Anticommuting sets for six Pauli strings on two qubits

Each site has a spin ½ with Pauli matrices X, Y, Z, and a string is a product of these. Enclose the lowest eigenvalue E₀ of
  (a) H = 2X₁ − Z₁X₂ + 2X₁Z₂ + 2Y₁Z₂ + X₁Y₂ − Y₁Y₂
  (b) H = X₁ − Z₁X₂ − X₁Z₂ + Y₁Z₂ + X₁Y₂ − Y₁Y₂
  (c) H = X₁ + 4Z₁X₂ − 4X₁Z₂ + 4Y₁Z₂ + 2X₁Y₂ + 3Y₁Y₂

Bounds are rounded outwards (lower ones down, upper ones up). Percentages come from the rounded numbers as printed.

(a) Giving each term its own lowest eigenvalue, E₀ ≥ −9. These terms anticommute:
  X₁ with Z₁X₂, Y₁Z₂, Y₁Y₂
  X₁Z₂ with Y₁Z₂, X₁Y₂
  Y₁Z₂ with Y₁Y₂
  X₁Y₂ with Y₁Y₂
A sum Σ aP of mutually anticommuting strings squares to Σ a², so it is at least −√(Σ a²). Splitting the terms into such groups,
  2X₁ + 2Y₁Z₂ − Y₁Y₂ ≥ −√(4 + 4 + 1) = −3
  2X₁Z₂ + X₁Y₂ ≥ −√(4 + 1) = −√5
  −Z₁X₂ ≥ −1
and E₀ ≥ −4 − √5 ≥ −6.2361.

Putting a = ⟨P⟩ gives Σ⟨P⟩² ≤ 1 on any such set. These inequalities can be added with weights, even where the sets overlap. The weighted sets
  3 × {X₁, Z₁X₂}
  2 × {X₁Z₂, Y₁Z₂}
  4 × {X₁Z₂, X₁Y₂}
  5 × {X₁, Y₁Z₂, Y₁Y₂}
add up to 8⟨X₁⟩² + 3⟨Z₁X₂⟩² + 6⟨X₁Z₂⟩² + 7⟨Y₁Z₂⟩² + 4⟨X₁Y₂⟩² + 5⟨Y₁Y₂⟩² ≤ 14. By Cauchy–Schwarz, with each squared coupling divided by its coefficient in that sum,
  ⟨H⟩² ≤ 14·(4/8 + 1/3 + 4/6 + 4/7 + 1/4 + 1/5) = 353/10,
so E₀ ≥ −5.9414.

For an upper bound, take the state (unnormalized, with Z = 1 on ↑):
  7|↑↑⟩ + (−1 + i)|↑↓⟩ + (−6 − 3i)|↓↑⟩ + (−1 − i)|↓↓⟩ on sites 1 and 2, with ⟨X₁⟩ = ⟨X₁Z₂⟩ = −6/7, ⟨X₁Y₂⟩ = ⟨Z₁X₂⟩ = −16/49, ⟨Y₁Y₂⟩ = 10/49, ⟨Y₁Z₂⟩ = −23/49
This gives ⟨H⟩ = 2·(−6/7) + 16/49 + 2·(−6/7) + 2·(−23/49) − 16/49 − 10/49 = −32/7 ≤ −4.5714.

Hence −5.9414 ≤ E₀ ≤ −4.5714, a gap of 30% of the trial energy's depth below the spectrum's mean (at 0). Numerically (uncertified) E₀ ≈ −4.5921, so the lower bound has 98% of the slack. In the numerical ground state the sets have Σ⟨P⟩² ≈ 0.89, 0.92, 0.89, 1.00. Equality in the bound would need, among other things, ⟨Z₁X₂⟩ ≈ 0.79, ⟨Y₁Z₂⟩ ≈ −0.67 and ⟨Y₁Y₂⟩ ≈ 0.47, where that state has −0.30, −0.42 and 0.16.

(b) Term by term, E₀ ≥ −6. Grouping the terms,
  X₁ + Y₁Z₂ − Y₁Y₂ ≥ −√(1 + 1 + 1) = −√3
  −X₁Z₂ + X₁Y₂ ≥ −√(1 + 1) = −√2
  −Z₁X₂ ≥ −1
and E₀ ≥ −1 − √2 − √3 ≥ −4.1463.

The weighted sets
  3 × {X₁, Z₁X₂}
  4 × {X₁Z₂, X₁Y₂}
  4 × {X₁, Y₁Z₂, Y₁Y₂}
add up to 7⟨X₁⟩² + 3⟨Z₁X₂⟩² + 4⟨X₁Z₂⟩² + 4⟨Y₁Z₂⟩² + 4⟨X₁Y₂⟩² + 4⟨Y₁Y₂⟩² ≤ 11. By Cauchy–Schwarz,
  ⟨H⟩² ≤ 11·(1/7 + 1/3 + 1/4 + 1/4 + 1/4 + 1/4) = 341/21,
so E₀ ≥ −4.0297.

For an upper bound, take the state:
  (4 − i)|↑↑⟩ + (7 + i)|↑↓⟩ + (4 + i)|↓↑⟩ − 7|↓↓⟩ on sites 1 and 2, with ⟨X₁⟩ = −68/133, ⟨X₁Y₂⟩ = −20/133, ⟨X₁Z₂⟩ = 128/133, ⟨Y₁Y₂⟩ = 6/7, ⟨Y₁Z₂⟩ = 2/133, ⟨Z₁X₂⟩ = 110/133
This gives ⟨H⟩ = −68/133 − 110/133 − 128/133 + 2/133 − 20/133 − 6/7 = −438/133 ≤ −3.2932.

Hence −4.0297 ≤ E₀ ≤ −3.2932, a gap of 22% of the trial energy's depth below the spectrum's mean (at 0). Numerically E₀ ≈ −3.3014, so the lower bound has 99% of the slack. In the ground state the sets have Σ⟨P⟩² ≈ 0.94, 0.94, 1.00. Equality in the bound would need, among other things, ⟨Y₁Z₂⟩ ≈ −0.68, ⟨X₁Y₂⟩ ≈ −0.68 and ⟨Z₁X₂⟩ ≈ 0.91, where that state has −0.02, −0.14 and 0.80.

(c) Term by term, E₀ ≥ −18. Grouping the terms,
  X₁ + 4Z₁X₂ ≥ −√(1 + 16) = −√17
  −4X₁Z₂ + 4Y₁Z₂ ≥ −√(16 + 16) = −4√2
  2X₁Y₂ + 3Y₁Y₂ ≥ −√(4 + 9) = −√13
and E₀ ≥ −4√2 − √13 − √17 ≥ −13.3856.

The weighted sets
  4 × {X₁, Z₁X₂}
  2 × {X₁Z₂, Y₁Z₂}
  3 × {X₁Z₂, X₁Y₂}
  4 × {X₁, Y₁Z₂, Y₁Y₂}
add up to 8⟨X₁⟩² + 4⟨Z₁X₂⟩² + 5⟨X₁Z₂⟩² + 6⟨Y₁Z₂⟩² + 3⟨X₁Y₂⟩² + 4⟨Y₁Y₂⟩² ≤ 13. By Cauchy–Schwarz,
  ⟨H⟩² ≤ 13·(1/8 + 16/4 + 16/5 + 16/6 + 4/3 + 9/4) = 7059/40,
so E₀ ≥ −13.2844.

For an upper bound, take the state:
  6|↑↑⟩ − 7|↑↓⟩ + (5 − 4i)|↓↑⟩ + (6 − 4i)|↓↓⟩ on sites 1 and 2, with ⟨X₁⟩ = −12/89, ⟨X₁Y₂⟩ = ⟨Y₁Z₂⟩ = −52/89, ⟨X₁Z₂⟩ = 72/89, ⟨Y₁Y₂⟩ = −71/89, ⟨Z₁X₂⟩ = −88/89
This gives ⟨H⟩ = −12/89 + 4·(−88/89) − 4·(72/89) + 4·(−52/89) + 2·(−52/89) + 3·(−71/89) = −1177/89 ≤ −13.2247.

Hence −13.2844 ≤ E₀ ≤ −13.2247, a gap of 0.45% of the trial energy's depth below the spectrum's mean (at 0). Numerically E₀ ≈ −13.2766, so the upper bound has 87% of the slack. In the ground state the sets have Σ⟨P⟩² ≈ 1.00, 1.00, 1.00, 1.00. Equality in the bound would need, among other things, ⟨X₁Z₂⟩ ≈ 0.78, where that state has 0.76.